Three qubits on a chain with XX coupling, and two modes with transverse and bond coupling

With Pauli matrices X, Y, Z and untruncated oscillators a and b, in units of a's quantum,
H = 0.25(Z₁ + Z₂) + 0.5Z₃ + 0.5(X₁X₂ + X₂X₃) + a†a + b†b + (0.3(X₁ + X₃) − 0.6X₂)(a + a†) + 0.6(X₁X₂ − X₂X₃)(b + b†).
Bound the ground energy E from below, by sums of squares and by constraints on the ground state's moments.

Bounds are rounded outwards (lower ones down, upper ones up). Gaps and percentages come from the printed numbers, unless stated otherwise.

H is real and commutes with Z₁Z₂Z₃(−1)^(a†a). A Ritz state with up to 16 quanta gives E ≤ −2.63427118, which is S ≈ 1.26 below the uncoupled level at −1.378. Dropping the squares A†A with A = 0.3(X₁ + X₃) − 0.6X₂ + a and A†A with A = 0.6(X₁X₂ − X₂X₃) + b leaves −1.26 + 0.25(Z₁ + Z₂) + 0.5Z₃ + 0.86(X₁X₂ + X₂X₃) + 0.54X₁X₃, so E ≥ −2.8884, a gap of 0.20 S.

Any other squares A†A may be dropped too, if what remains acts on the qubits alone. Letting A combine a, a†, b, b† and qubit operators of the same symmetry gives −2.6669, closing 87% of that gap. Further terms in A, the best pair first, with the runners-up in brackets:
X₂Z₃b and X₂Z₃b†: −2.6564, 91% closed (in their place, the pair with X₂Z₃a would reach about −2.6564 and that with X₁Z₃b −2.6567).
iX₁X₂Y₃b and iX₁X₂Y₃b†: −2.6524, 93% closed (in their place, the pair with Z₁Z₂a would reach about −2.6527 and that with Y₁Y₂a −2.6530).
Z₁Z₂a and Z₁Z₂a†: −2.6475, 95% closed (in their place, the pair with Y₁Y₂a would reach about −2.6480 and that with iZ₁X₂Y₃a −2.6484).
iY₂b and iY₂b†: −2.6450, 96% closed (in their place, the pair with Z₁X₃b would reach about −2.6451 and that with iZ₁X₂Y₃a −2.6451).
Y₁Y₂a and Y₁Y₂a†: −2.6430, 97% closed (in their place, the pair with X₂X₃a would reach about −2.6435 and that with X₁Z₂Z₃b −2.6436).

Allowing every A that is linear in the oscillators is the same as minimizing ⟨H⟩ over moments of degree 2 with all ⟨A†A⟩ ≥ 0, and gives −2.63503. An eigenstate also has ⟨[H, O]⟩ = 0, which that optimum violates. Of the most violated cases, these four gain most, with shares from unrounded bounds:
[H, X₁X₃b²] = 1.2(X₁X₂b − X₂X₃b) − 2X₁X₃b² + iX₁Y₃b² + 0.5iY₁X₃b² has the mean 0.012. Imposed alone, it closes 3.2% of what is left.
[H, X₂X₃b²] = 1.2b − 1.2X₁X₃b − 2X₂X₃b² + iX₂Y₃b² + 0.5iY₂X₃b² has the mean −0.0094. Imposed alone, it closes 2.1% of what is left.
[H, Y₁X₂Y₃a] = 0.6Y₁Y₃ + 0.3i(Y₁X₂Z₃ + Z₁X₂Y₃) + i(Y₁Z₃a + Z₁Y₃a) − 0.5i(X₁X₂Y₃a − Y₁Y₂Y₃a) − iY₁X₂X₃a − Y₁X₂Y₃a − 1.2i(Y₁Z₃ab + Y₁Z₃b†a − Z₁Y₃ab − Z₁Y₃b†a) + 0.6i(Y₁X₂Z₃a² + Y₁X₂Z₃a†a + Z₁X₂Y₃a² + Z₁X₂Y₃a†a) has the mean −0.0078. Imposed alone, it closes 1.6% of what is left.
[H, X₁Z₂a] = −0.3Z₂ + 0.6iX₁Y₂ − 0.3X₁Z₂X₃ − iY₂a − X₁Z₂a + 0.5iY₁Z₂a − iX₁Y₂X₃a − 1.2i(Y₂ab + Y₂b†a) + 1.2i(X₁Y₂a² + X₁Y₂a†a) + 1.2i(X₁Y₂X₃ab + X₁Y₂X₃b†a) has the mean −0.0062. Imposed alone, it closes 1.1% of what is left.
A ground state has ⟨O†[H, O]⟩ ≥ 0 as well, since O cannot lower its energy. The cases that limit the fourth moments are
O = a²: ⟨0.6(X₁a†²a + X₃a†²a) − 1.2X₂a†²a + 2a†²a²⟩ ≤ 0.
O = ab: ⟨0.3(X₁a†b†b + X₃a†b†b) − 0.6X₂a†b†b + 0.6(X₁X₂a†b†a − X₂X₃a†b†a) + 2a†b†ab⟩ ≤ 0.
O = b²: ⟨1.2(X₁X₂b†²b − X₂X₃b†²b) + 2b†²b²⟩ ≤ 0.

In the table O runs over the products whose commutator fits the degree, and ⟨Oᵢ†[H, Oⱼ]⟩ is a positive matrix.
constraints | moments | lower bound | gap/S | time
degree 2: squares | 251 | −2.63503 | 6.0e-4 | 0.1 s
and [H, O] | 251 | −2.63468 | 3.2e-4 | 0.1 s
and O†[H, O] | 251 | −2.63462 | 2.8e-4 | 0.7 s
degree 4: squares alone | 1143 | −2.63503 | 6.0e-4 | 6 s
and O†[H, O] for O = a², ab, b² | 1143 | −2.63440 | 1.0e-4 | 5 s
and [H, O] | 1143 | −2.634334 | 5.0e-5 | 6 s
and O†[H, O] | 1143 | −2.63427124* | 4.8e-8 | 100 s
*Proved, but the solver was too inaccurate to tell whether these constraints give more.
Squares of degree 4 alone gain nothing, as their quartic terms cannot cancel. The solver's residuals are bounded with the ground state's ‖aᵏψ‖ ≤ 1.2ᵏ and ‖bᵏψ‖ ≤ 1.2ᵏ, which follow from taking those powers for O. Maximizing ⟨H⟩ under the last row's constraints gives E ≤ −2.63411 with no trial state.

With ⟨H⟩ held below the Ritz bound, the sixth row encloses these moments of the equal mixture of ground states:
moment | first row's optimum (uncertified) | proved
⟨Z₁⟩ | −0.284 | [−0.2833, −0.2825]
⟨Z₂⟩ | −0.140 | [−0.1392, −0.1384]
⟨Z₃⟩ | −0.527 | [−0.5262, −0.5258]
⟨X₁X₂⟩ | −0.931 | [−0.9325, −0.9318]
⟨X₂X₃⟩ | −0.776 | [−0.7778, −0.7771]
⟨X₁a⟩ | −1.055 | [−1.0558, −1.0550]
⟨X₂a⟩ | 1.096 | [1.0953, 1.0959]
⟨X₃a⟩ | −0.918 | [−0.9201, −0.9193]
⟨X₁X₂b⟩ | −0.125 | [−0.1234, −0.1230]